Heisenberg triangular-lattice fragment of five spins with a uniform cavity mode

With Pauli matrices X, Y, Z, and no cut-off on the quanta, whose energy is the unit,
H = h + a†a + gV(a + a†), g = 0.5,
h = X₁ + X₂ + X₃ + X₄ + X₅ + X₁X₂ + Y₁Y₂ + Z₁Z₂ + X₂X₃ + Y₂Y₃ + Z₂Z₃ + X₃X₄ + Y₃Y₄ + Z₃Z₄ + X₃X₅ + Y₃Y₅ + Z₃Z₅ + X₄X₅ + Y₄Y₅ + Z₄Z₅,
V = Z₁ + Z₂ + Z₃ + Z₄ + Z₅.
Enclose the lowest energy E.

Bounds, which may include a small safety margin, are rounded outwards (lower ones down, upper ones up). Gaps come from the printed numbers.

h has the lowest level −8.000. With |A|² = A†A, dropping |a + gV|² leaves h − 0.25V² ≥ −8.250, where
V² = 5 + 2(Z₁Z₂ + Z₁Z₃ + Z₁Z₄ + Z₁Z₅ + Z₂Z₃ + Z₂Z₄ + Z₂Z₅ + Z₃Z₄ + Z₃Z₅ + Z₄Z₅).
The bound ignores the commutators
C = [h, V] = −2i(Y₁ + Y₂ + Y₃ + Y₄ + Y₅),
D = [V, C] = −4(X₁ + X₂ + X₃ + X₄ + X₅),
C†C = 20 + 8(Y₁Y₂ + Y₁Y₃ + Y₁Y₄ + Y₁Y₅ + Y₂Y₃ + Y₂Y₄ + Y₂Y₅ + Y₃Y₄ + Y₃Y₅ + Y₄Y₅).

Eigenstates have ⟨[H, Va]⟩ = ⟨(C − V)a − gV²⟩ = 0. Adding cg times this and its adjoint turns the square into |a + g(1 − c)V − gcC|², and leaves h − g²[(1 + c²)V² − c(1 − c)D + c²C†C]. Its lowest level, a lower bound on E for any c, is at least −8.173 at c = 0.1, −8.151 at 0.15, −8.141 at 0.2, −8.141 at 0.25 and −8.153 at 0.3 (near the best of eleven values tried, 10 ms in all). For c = 0.2 the operator is
h − 0.26V² + 0.04D − 0.01C†C = −1.5 + 0.84(X₁ + X₂ + X₃ + X₄ + X₅) + X₁X₂ + X₂X₃ + X₃X₄ + X₃X₅ + X₄X₅ + 0.92(Y₁Y₂ + Y₂Y₃ + Y₃Y₄ + Y₃Y₅ + Y₄Y₅) + 0.48(Z₁Z₂ + Z₂Z₃ + Z₃Z₄ + Z₃Z₅ + Z₄Z₅) − 0.08(Y₁Y₃ + Y₁Y₄ + Y₁Y₅ + Y₂Y₄ + Y₂Y₅) − 0.52(Z₁Z₃ + Z₁Z₄ + Z₁Z₅ + Z₂Z₄ + Z₂Z₅).

The adiabatic bound works with the coordinate q = (a + a†)/2 instead. The zero-point energy of an oscillator of frequency κ gives a†a ≥ (1 − κ²)q² − (1 − κ)/2, and what is left can be minimized at each q. The lowest level of h + qV is concave in q, so it lies above its chords, and its slope is at most 5 in size. At q = 0, ±0.4, …, ±3.2 it is at least −8.001, −8.078, −8.281, −8.563, −9.001, −10.049, −11.141, −12.26, −13.399. With κ = 0.6 the worst piece is −8.001 − 0.1925q + 0.64q² − 0.2, at q ≈ 0.150, so E ≥ −8.216. A finer and wider grid gives −8.177 at κ = 0.65, and a coherent state at q = 0 gives E ≤ −7.999.

Ritz gives −8.0811 with 1 quantum, −8.08777 with 2 and −8.0883470 with 4. From below, E ≥ x if every 32×32 pivot Fₙ = h + n − x − (n + 1)g²VFₙ₊₁⁻¹V is positive, where a completed square shows Fₙ ≥ n/2 for large n. With that and Ritz at 32 quanta, E is in [−8.0883486, −8.0883485] (60 ms). Relative to the shift from h's level (≈ 0.0883) the gaps are 183% (square), 60% (commutator) and 100% (adiabatic).

uncertified means | h | V² | D | C†C
lowest level at c = 0 | −8.00 | 1.00 | 4.00 | 4.00
at c = 0.2 | −8.00 | 1.00 | 4.00 | 4.00
Ritz state, with ⟨a†a⟩ ≈ 0.039 | −7.94 | 1.00 | 3.76 | 4.00

As g varies, with the lower bounds on the left:
g | square | commutator (c) | adiabatic (κ) | E | coherent state
0.125 | −8.016 | −8.009 (0.2) | −8.011 (0.98) | [−8.006, −8.005] | −7.999
0.25 | −8.063 | −8.036 (0.2) | −8.041 (0.92) | [−8.022, −8.021] | −7.999
0.375 | −8.141 | −8.079 (0.2) | −8.091 (0.82) | [−8.049, −8.048] | −7.999
0.5 | −8.250 | −8.141 (0.2) | −8.177 (0.65) | [−8.089, −8.088] | −7.999
0.75 | −9.628 | −9.572 (0.05) | −10.008 (0) | [−9.515, −9.514] | −9.503
1 | −20.314 | −20.284 (0.02) | −20.751 (0) | [−20.253, −20.252] | −20.249